Sturmian bounds for H₁₀⁹⁺ as a bicapped square antiprism

Nuclei 1–4 (charge 1) are at height z = 0.5, 0.7 from the z axis, at azimuths 0°, 90°, 180° and 270°; nuclei 5–8 (charge 1) are at height z = −0.5, 0.7 from the z axis, at azimuths 45°, 135°, 225° and 315°; nucleus 9 (charge 1) is at (0,0,1.3); nucleus 10 (charge 1) is at (0,0,−1.3). They are held fixed. An electron in ℝ³, at distances r₁, …, r₁₀ from them, has H = −½Δ − 1/r₁ − … − 1/r₁₀ in atomic units. We enclose its ground energy E.

Bounds are rounded outwards (lower ones down, upper ones up), and the ratios Mv/v up for E's lower bound and down for its upper one. Gaps and percentages of −E come from the printed bounds.

The point group D₄d makes the sites within {1–8} and {9,10} equivalent. The table gives the distances Rᵢⱼ, the potential of the other charges Zⱼ, and ⟨H⟩ (rounded up) in each nucleus's own 1s orbital. Distances, overlaps and matrices are shown rounded, but used unrounded.
site | to 1–8 | to 9,10 | Σ Zⱼ/Rᵢⱼ | 1s energy
1 | 0.990 (×2), 1.13 (×2), 1.4, 1.63 (×2) | 1.06, 1.93 | 7.18 | −6.24
9 | 1.06 (×4), 1.93 (×4) | 2.6 | 6.22 | −5.65
Site 1 gives E ≤ −6.24, and merging all 10 units of charge gives E ≥ −50.

In the inner product of −½Δ + k²/2, k/rᵢ = Σₙ Pᵢₙ/n, where Pᵢₙ projects on the n² Sturmians of shell n about site i (hydrogen orbitals, all with exponent k). So H ≥ −k²/2 exactly when K = Σ ZᵢPᵢₙ/n is at most k (Birman–Schwinger). Past shell N, replacing 1/n by 1/(N+1) raises K and gives a lower bound on E, while replacing it by 0 gives an upper bound. As Σₙ Pᵢₙ = 1, either leaves a finite matrix.

For N = 1, K ≤ 5 + ½Σ ZᵢPᵢ₁, and that sum's nonzero eigenvalues are those of Mᵢⱼ = S(Rᵢⱼ)Zⱼ, with the overlap S(R) = (1+kR)e^(−kR). For a positive v, the top one lies between the least and greatest (Mv)ᵢ/vᵢ (Collatz–Wielandt). At k = 5.6, S(0.990) = 0.026, S(1.06) = 0.018, S(1.13) = 0.013, S(1.4) = 0.0035, S(1.63) = 0.0011 and the rest are under 0.0005. Here are M, with its columns summed over equivalent sites, and a v:
M | 1–8 | 9,10 | v | Mv/v
1 | 1.082 | 0.018 | 1 | 1.101
9 | 0.073 | 1.000 | 1 | 1.074
So K ≤ 5 + 1.101/2 ≤ 5.6, and E ≥ −15.68.
For the upper bound, K ≥ Σ ZᵢPᵢ₁. At k = 2.5, S(0.990) = 0.292, S(1.06) = 0.256, S(1.13) = 0.225, S(1.4) = 0.136, S(1.63) = 0.085, S(1.93) = 0.047 and S(2.6) = 0.011. Here are M, with its columns summed over equivalent sites, and a v:
M | 1–8 | 9,10 | v | Mv/v
1 | 2.342 | 0.303 | 3 | 2.543
9 | 1.212 | 1.011 | 2 | 2.829
So K reaches 2.543 ≥ 2.5, and E ≤ −3.125.

More shells, with k tuned, give these bounds in interval arithmetic. Only functions invariant under D₄d are needed, as the ground state is positive.
N | functions | tail 10/(N+1) | lower | upper | gap/(−E) | time
1 | 2 | 5 | −15.5 | −3.2 | 143% | 20 ms
2 | 7 | 10/3 | −9.64 | −5.59 | 47% | 10 ms
3 | 16 | 5/2 | −8.78 | −7.43 | 16% | 20 ms
4 | 30 | 2 | −8.65 | −8.32 | 3.8% | 20 ms
6 | 80 | 10/7 | −8.616 | −8.582 | 0.40% | 20 ms
8 | 166 | 10/9 | −8.610 | −8.597 | 0.15% | 40 ms
12 | 488 | 10/13 | −8.6068 | −8.6027 | 0.048% | 0.2 s
16 | 1076 | 10/17 | −8.6061 | −8.6043 | 0.021% | 1.4 s
19 | 1740 | 1/2 | −8.6058 | −8.6047 | 0.013% | 4.1 s
From N = 12 to 19 the gap falls like N^−2.9. The upper bound passes site 1's −6.24 by N = 3. An uncertified Ritz calculation in 466 Gaussians gives −8.6052.

A cut only misprices the weight beyond it. Here, uncertified, are the N = 19 trial state's weights ⟨Pᵢₙ⟩ in percent, the Gaussians' ⟨1/rᵢ⟩ = −∂E/∂Zᵢ, and the same derivative of the N = 2 lower bound.
site | n=1 | 2 | 3 | 4 | 5 | n>5 | ⟨1/rᵢ⟩ | at N=2
1 | 11.3 | 30.3 | 36.6 | 17.7 | 2.9 | 1.2 | 1.07 | 1.44
9 | 3.3 | 14.6 | 30.6 | 30.1 | 14.8 | 6.6 | 0.791 | 1.26
So ⟨−½Δ⟩ ≈ −8.605 + 8×1.07 + 2×0.791 ≈ 1.5. Cutting only some sites from 12 shells to 2 drops the lower bound from −8.607 to −9.179 for {1–8} (6.6% of −E) and −8.902 for {9,10} (3.4%).

Changing the charge of {9,10}, at N = 12:
charge | E
0.25 | [−7.4420, −7.4386]
0.5 | [−7.8260, −7.8224]
0.75 | [−8.2140, −8.2102]
1 | [−8.6068, −8.6027]
1.25 | [−9.0056, −9.0010]
1.5 | [−9.4120, −9.4064]
E is concave in it, with slope −2⟨1/r₉⟩. So the chords from 1 to 0.75 and 1.25 prove 0.77 ≤ ⟨1/r₉⟩ ≤ 0.806.